Zero-point energy of ²³Na¹³⁸Ba from local energies

The ²Σ⁺ state of ²³Na¹³⁸Ba, not rotating and with electron spin ignored, is modelled in cm⁻¹ on the whole line by

H = −1.232 d²/dx² + V, V = 1673y² + 490y³ + 120y⁴, y = 1 − e⁻ˣ < 1.

Here x = 1.2(r − 3.961) for a bond length r in Å, and the reduced mass 19.705 u gives the kinetic coefficient K = 1.232. V was fitted to B3LYP/def2-TZVPP energies from 3.49 to 4.77 Å (rms error 0.7 cm⁻¹ about its unrounded minimum) and made to keep a single well outside that range; the rounded numbers define H.

Enclose the lowest eigenvalue E₀, and test the spectroscopic formulas for ²³Na¹³⁸Ba against it. All claims are about this model, not about experiment.

Bounds, including any figure marked "at least", are rounded outwards (lower ones down, upper ones up). Slacks and percentages come from the printed numbers.

Expanding, V = 1673(x² − 0.7071x³ + 0.2157x⁴ + …). Perturbation theory then gives levels Y₀₀ + ωₑ(v + ½) − ωₑxₑ(v + ½)², with ωₑ = 2√(1.232·1673) = 90.799471, ωₑxₑ = 0.756351 and Dunham's constant Y₀₀ = −0.035085.

A Morse curve D(y − η)² has levels (2v + 1)√(KD)(1 − η) − K(v + ½)². With D = 1181 and η = −0.0071, V minus that curve is about −0.05953 − 16.77y + 492y² + 490y³ + 120y⁴, which is at least −0.201 (lowest at y = 0.017). So

E₀ ≥ √(1.232·1181)·1.0071 − 1.232/4 − 0.201 ≥ 37.90.

For A = d/dx + W(y), H = K A†A + U with U = V − KW² + K(1 − y)dW/dy, so E₀ ≥ min U. A linear W repeats the Morse comparison. A term wy² in W would cancel the 490y³ at w ≈ 5.41, and keeps U bounded below for |w| < √(120/1.232) = 9.87. Take

W = −0.3533 + 36.78y + 5.385y²,
U ≈ 45.1592 − 0.02618y − 2.191y² + 1.979y³ + 84.27y⁴.

U has minima 45.1448 at y = −0.120 and 45.1447 at y = 0.109, so E₀ ≥ 45.144. That removes 99.6% of the Morse bound's slack. It is still 0.032 under the best upper bound below, 45.1763584. In an uncertified grid solution the discarded K⟨A†A⟩ accounts for 7.3×10⁻⁵ cm⁻¹, and the rest is the mean of U above the bound.

From above, take φ = exp(−36.52x − 36.8e⁻ˣ). Integrating by parts, 73.6⟨yⁿ⁺¹⟩ = (0.56 − n)⟨yⁿ⟩ + n⟨yⁿ⁻¹⟩, so ⟨y⟩ = 0.007609, ⟨y²⟩ = 0.0135415, ⟨y³⟩ = −5.82×10⁻⁵ and ⟨y⁴⟩ = 0.000554. The kinetic energy is 1.232·36.52/2, and

E₀ ≤ ⟨H⟩ ≈ 22.4963 + 22.6549 − 0.0285 + 0.0665, at most 45.190.

The local energy Hφ/φ ≈ 45.241 − 19.95y + 4.576y² + 490y³ + 120y⁴ has variance σ² = 3.5271. Also V ≥ 1197(y + 0.021)² − 1.8, which puts E₁ above 113. Temple's inequality, E₀ ≥ ⟨H⟩ − σ²/(E₁ − ⟨H⟩), then lowers ⟨H⟩ by 3.5271/(113 − 45.190) ≈ 0.0520, to E₀ ≥ 45.137.

Now multiply φ by a polynomial F(y). Any positive ψ gives Barta's bound E₀ ≥ min Hψ/ψ, which is the factorization with W = −ψ′/ψ; a linear program chooses F for it. Temple's bound uses the F of lowest energy (Ritz's). Each slack is the distance below 45.1763584, relative to the anharmonic shift |E₀ − ωₑ/2| = 0.223.

degree ≤ | Barta | slack | Temple | slack | Ritz (upper) | time
0 | −3369.56 | 1530000% | 45.137 | 18% | 45.190 | 300 ms
2 | −1834.66 | 843000% | 45.140 | 16% | 45.189 | 400 ms
4 | −831.60 | 393000% | 45.17611 | 0.11% | 45.176397 | 500 ms
6 | −200.83 | 110000% | 45.1763544 | 0.0018% | 45.1763590 | 900 ms
8 | 44.56 | 276% | 45.1763582 | 9.0×10⁻⁵% | 45.1763584 | 1.1 s

Barta's certificate for degree ≤ 6 is F = 1 + 6.452y + 18.865y² + 28.414y³ + 22.93y⁴ + 9.367y⁵ + 1.5377y⁶. Its local energy dips to −200.827 at y = −2.951, −200.007 at y = −1.614, −196.999 at y = −0.844 and −199.805 at y = −0.278, while φ has an rms width of 0.12 in y. Sturm's theorem shows that neither F nor (H + 200.83)(Fφ)/φ has a root with y ≤ 1.

No Barta bound in the table passes Temple's for φ alone. For ²³Na¹³⁸Ba the best enclosure is 45.1763582 ≤ E₀ ≤ 45.1763584 cm⁻¹. Hence ωₑ/2 = 45.400 is too high by at least 0.22, ωₑ/2 − ωₑxₑ/4 = 45.2106 is too high by at least 0.034 and ωₑ/2 − ωₑxₑ/4 + Y₀₀ = 45.175563 is too low by at least 0.00079.

Gaps and ratios use the printed bounds unless stated. Intermediate decimals and uncertified values are each rounded from full precision. The final lower bound is the table's at degree 8, and the worked certificates are lower rungs.